Is the CCSD density matrix that of any state? KCCH with K–C1 at 3.1 Å, (6e, 9o)

The model geometry is linear, with these bond lengths in Å: K–C1 2.58; C1–C2 1.24; C2–H 1.08. From there K–C1 is set to 3.1 Å, the pieces moving rigidly. H is the Coulomb Hamiltonian of 6 electrons in the 9 natural orbitals of a ¹A₁ CASSCF/def2-SVP solution, with 13 inner orbitals (9 a₁, 2 b₁, 2 b₂) kept full. This finite model is defined by its integrals in double precision, and its lower bounds say nothing about the continuum.

Orbitals (C2v labels; main atomic weights; outer means beyond the valence shells):
1 (a₁): σ(C1–C2); C1 2p 44%, C2 2p 30%
2 (b₁), 3 (b₂): π(C1–C2); C2 2p 55%, C1 2p 45%
4 (b₁), 5 (b₂): π*(C1–C2); C1 2p 54%, C2 2p 46%
6 (a₁): σ*(C1–C2); C2 2s 41%, C1 2p 23%, C1 2s 19%
7 (a₁): outer σ
8 (b₁), 9 (b₂): outer π

The determinant Φ with occupations |222000000⟩ lies at −675.2451 hartree. E is H's lowest singlet eigenvalue, in millihartree (mEh) from there, and −E will be called the correlation energy. Which positivity conditions do the CCSD moments break, and does that take the CCSD energy below E?

Energy bounds are rounded outwards (lower ones down, upper ones up), and the Hartree–Fock, MP2, CCSD and CCSD(T) energies towards E. The bounds' gaps, and the percentages that follow, come from the printed numbers.

⟨H⟩ is linear in the one- and two-electron density matrices (the moments), so its minimum under conditions that every state obeys is a lower bound, here certified in interval arithmetic. The minimizing moments are called the optimum. With annihilators a, occupations n = a†a and their total N, ⟨B†B⟩ ≥ 0 for any linear combination B of monomials aa (D), a†a† (Q) or a†a (G). For aaa (T1) or a†aa (T2), the three-electron terms cancel in ⟨B†B + BB†⟩ ≥ 0. The moments are spin-invariant, and obey the sum rules ⟨X(N − 6)⟩ = ⟨XS_z⟩ = 0 for X = 1 or a†a.

Full CI (678 ¹A₁ functions) gives a state Ψ with the leading weights |222000000⟩ 0.927, |211110000⟩ 0.018, |202200000⟩ 0.014, |220020000⟩ 0.014, |112101000⟩ 0.0052, |121011000⟩ 0.0052. Ψ proves E ≤ −128.675 and is numerically exact, so a lower bound's gap to that is its own slack. MP2, CCSD (iterated from the CISD amplitudes) and CCSD(T) are floating-point values for the same H, on the restricted Hartree–Fock solution that Φ relaxes to. Its HOMO–LUMO gap is 0.73 hartree. In mEh from Φ, it lies at −0.424, MP2 at −119.449, CCSD at −126.926 and CCSD(T) at −127.643.

The CCSD moments are symmetrized matrix elements between its left (Λ) and right states. They obey the sum rules and give its energy, but since the two states differ, squares need not be positive. Like the optima, they are uncertified. In this selection, n with no arrow counts both spins, and S is an orbital's spin.
rounded mean of | Ψ | CCSD | DQG+T1+T2 | DQG
n₁ | 1.973 | 1.974 | 1.972 | 1.969
n₂, n₃ | 1.937 | 1.941 | 1.936 | 1.929
n₄, n₅ | 0.055 | 0.052 | 0.056 | 0.061
n₆ | 0.017 | 0.017 | 0.017 | 0.020
n₇ | 0.009 | 0.009 | 0.009 | 0.012
n₈, n₉ | 0.008 | 0.008 | 0.008 | 0.010
a†₄↑a†₄↓a₂↓a₂↑ | −0.119 | −0.117 | −0.121 | −0.124
a†₆↑a†₆↓a₁↓a₁↑ | −0.045 | −0.045 | −0.045 | −0.046
a†₇↑a†₇↓a₁↓a₁↑ | −0.039 | −0.039 | −0.039 | −0.052
S₂·S₄ | −0.014 | −0.014 | −0.014 | −0.014
S₂·S₃ | −0.007 | −0.007 | −0.007 | −0.006

An eigenvalue is the least value of a condition's mean square over B with coefficients of norm 1. For the CCSD moments:
condition | eigenvalue | its operator B
D | −0.00023 | 0.69 a₅↓a₄↑ − 0.69 a₅↑a₄↓ + 0.12 a₉↓a₈↑ − 0.12 a₉↑a₈↓ + …
Q | −0.00011 | 0.70 a†₂↑a†₃↓ − 0.70 a†₂↓a†₃↑ + …
G | −0.00018 | 0.70 a†₂↑a₅↓ − 0.70 a†₃↑a₄↓ + …
T1 | −0.00010 | 0.49 a₇↑a₃↓a₂↑ − 0.49 a₇↑a₃↑a₂↓ + 0.35 a₉↑a₂↓a₁↑ − 0.35 a₈↑a₃↓a₁↑ − 0.30 a₉↓a₂↑a₁↑ + …
T2 | −0.00010 | 0.45 n₄↑a₂↑ + 0.30 n₆↑a₂↑ + 0.25 a†₄↓a₄↑a₂↓ + 0.23 n₅↑a₂↑ + 0.21 a†₆↓a₆↑a₂↓ + …

CCSD violates D, for example on orbitals 2 [π(C1–C2)], 4 [π*(C1–C2)] and 9 [outer π]. Take B₁ = a₂↓a₂↑, B₂ = a₄↓a₄↑ and B₃ = a₉↓a₉↑.
rounded mean of | Ψ | CCSD
B₁†B₁ = n₂↑n₂↓ | 0.95453 | 0.95646
B₂†B₂ = n₄↑n₄↓ | 0.01559 | 0.01437
B₃†B₃ = n₉↑n₉↓ | 0.00150 | 0.00146
B₁†B₂ = a†₂↑a†₂↓a₄↓a₄↑ | −0.11921 | −0.11692
B₁†B₃ = a†₂↑a†₂↓a₉↓a₉↑ | −0.00279 | −0.00288
B₂†B₃ = a†₄↑a†₄↓a₉↓a₉↑ | 0.00099 | 0.00100
For B = B₁ + 8B₂ − 3B₃, the last column gives ⟨B†B⟩ = 0.95646 + 64×0.01437 + 9×0.00146 − 16×0.11692 + 6×0.00288 − 48×0.00100 = −0.01216, against 0.02765 in Ψ.

CCSD violates Q, for example on orbitals 2, 3 [π(C1–C2)], 4, 5 [π*(C1–C2)] and 8, 9 [outer π]. Take B₁ = a†₈↑a†₉↑, B₂ = a†₄↑a†₅↑ and B₃ = a†₂↑a†₃↑.
rounded mean of | Ψ | CCSD
B₁†B₁ = (1−n₈↑)(1−n₉↑) = 1 − n₈↑ − n₉↑ + n₈↑n₉↑ | 0.99257 | 0.99282
B₂†B₂ = (1−n₄↑)(1−n₅↑) = 1 − n₄↑ − n₅↑ + n₄↑n₅↑ | 0.94866 | 0.95022
B₃†B₃ = (1−n₂↑)(1−n₃↑) = 1 − n₂↑ − n₃↑ + n₂↑n₃↑ | 0.00427 | 0.00258
B₁†B₂ = a₉↑a₈↑a†₄↑a†₅↑ = a†₄↑a†₅↑a₉↑a₈↑ | 0.00102 | 0.00093
B₁†B₃ = a₉↑a₈↑a†₂↑a†₃↑ = a†₂↑a†₃↑a₉↑a₈↑ | 0.01959 | 0.01932
B₂†B₃ = a₅↑a₄↑a†₂↑a†₃↑ = a†₂↑a†₃↑a₅↑a₄↑ | 0.04925 | 0.04634
For B = B₁ + 2B₂ − 42B₃, the last column gives ⟨B†B⟩ = 0.99282 + 4×0.95022 + 1764×0.00258 + 4×0.00093 − 84×0.01932 − 168×0.04634 = −0.05946, against 2.40401 in Ψ.

CCSD violates G, for example on orbitals 2, 3 [π(C1–C2)] and 4, 5 [π*(C1–C2)]. Take B₁ = a†₄↑a₃↓, B₂ = a†₅↑a₂↓ and B₃ = a†₂↑a₅↓.
rounded mean of | Ψ | CCSD
B₁†B₁ = n₃↓(1−n₄↑) = n₃↓ − n₃↓n₄↑ | 0.94863 | 0.95030
B₂†B₂ = n₂↓(1−n₅↑) = n₂↓ − n₂↓n₅↑ | 0.94863 | 0.95030
B₃†B₃ = (1−n₂↑)n₅↓ = n₅↓ − n₂↑n₅↓ | 0.00739 | 0.00590
B₁†B₂ = a†₃↓a₄↑a†₅↑a₂↓ = −a†₃↓a†₅↑a₄↑a₂↓ | −0.00219 | −0.00220
B₁†B₃ = a†₃↓a₄↑a†₂↑a₅↓ = −a†₂↑a†₃↓a₅↓a₄↑ | −0.07699 | −0.07445
B₂†B₃ = a†₂↓a₅↑a†₂↑a₅↓ = −a†₂↑a†₂↓a₅↓a₅↑ | 0.01447 | 0.01436
For B = 4B₁ − B₂ + 48B₃, the last column gives ⟨B†B⟩ = 16×0.95030 + 0.95030 + 2304×0.00590 + 8×0.00220 − 384×0.07445 − 96×0.01436 = −0.20106, against 2.21751 in Ψ.

CCSD violates T1, for example on orbitals 1 [σ(C1–C2)], 2 [π(C1–C2)], 4 [π*(C1–C2)], 6 [σ*(C1–C2)], 7 [outer σ] and 8 [outer π]. Take B₁ = a₈↑a₇↑a₄↑, B₂ = a₈↑a₆↑a₄↑ and B₃ = a₈↑a₂↑a₁↑ (braces are anticommutators).
rounded mean of | Ψ | CCSD
{B₁†, B₁} = n₄↑n₇↑n₈↑ + (1−n₄↑)(1−n₇↑)(1−n₈↑) = 1 − n₄↑ − n₇↑ − n₈↑ + n₄↑n₇↑ + n₄↑n₈↑ + n₇↑n₈↑ | 0.964733 | 0.966342
{B₂†, B₂} = n₄↑n₆↑n₈↑ + (1−n₄↑)(1−n₆↑)(1−n₈↑) | 0.961022 | 0.962493
{B₃†, B₃} = n₁↑n₂↑n₈↑ + (1−n₁↑)(1−n₂↑)(1−n₈↑) | 0.001104 | 0.000598
{B₁†, B₂} = [n₄↑n₈↑ − (1−n₄↑)(1−n₈↑)]a†₇↑a₆↑ = −(1 − n₄↑ − n₈↑)a†₇↑a₆↑ | −0.000014 | −0.000057
{B₁†, B₃} = [n₈↑ + (1−n₈↑)]a†₄↑a†₇↑a₂↑a₁↑ = a†₄↑a†₇↑a₂↑a₁↑ | 0.007230 | 0.007127
{B₂†, B₃} = [n₈↑ + (1−n₈↑)]a†₄↑a†₆↑a₂↑a₁↑ = a†₄↑a†₆↑a₂↑a₁↑ | 0.023712 | 0.023175
For B = B₁ + 3B₂ − 116B₃, the last column gives ⟨B†B + BB†⟩ = 0.966342 + 9×0.962493 + 13456×0.000598 − 6×0.000057 − 232×0.007127 − 696×0.023175 = −0.108139, against 6.288359 in Ψ.

The lower bounds L are:
conditions | L | gap over −E | seconds
DQ | −697.550 | 442% | 0.09
DQG | −139.939 | 8.8% | 0.1
DQG+T1 | −136.724 | 6.3% | 0.4
DQG+T1+T2 | −129.360 | 0.53% | 3.4
Each comes with an identity ⟨H⟩ − L = a sum of squares, which holds for any moments that obey the sum rules. Split by condition, the certificates found give, in mEh:
certificate | moments | D | Q | G | T1 | T2 | rounding | ⟨H⟩ − L
DQ | Ψ | 422.443 | 146.432 | – | – | – | 0.000 | 568.875
DQ | CCSD | 423.353 | 147.271 | – | – | – | 0.000 | 570.624
DQG | Ψ | 4.389 | 0.696 | 6.179 | – | – | 0.000 | 11.264
DQG | CCSD | 4.156 | 0.619 | 8.238 | – | – | 0.000 | 13.013
DQG+T1 | Ψ | 2.394 | 0.000 | 3.165 | 2.490 | – | 0.000 | 8.049
DQG+T1 | CCSD | 2.043 | 0.000 | 5.764 | 1.991 | – | 0.000 | 9.798
DQG+T1+T2 | Ψ | 0.001 | 0.000 | 0.073 | 0.000 | 0.610 | 0.001 | 0.685
DQG+T1+T2 | CCSD | 0.000 | 0.000 | 0.287 | 0.000 | 2.147 | 0.000 | 2.434

CCSD is at least 1.749 mEh above E (about 1.4% of −E), although no state has its moments. CCSD(T) is at least 1.032 mEh above E (about 0.80% of −E). MP2 is at least 9.226 mEh above E (about 7.2% of −E).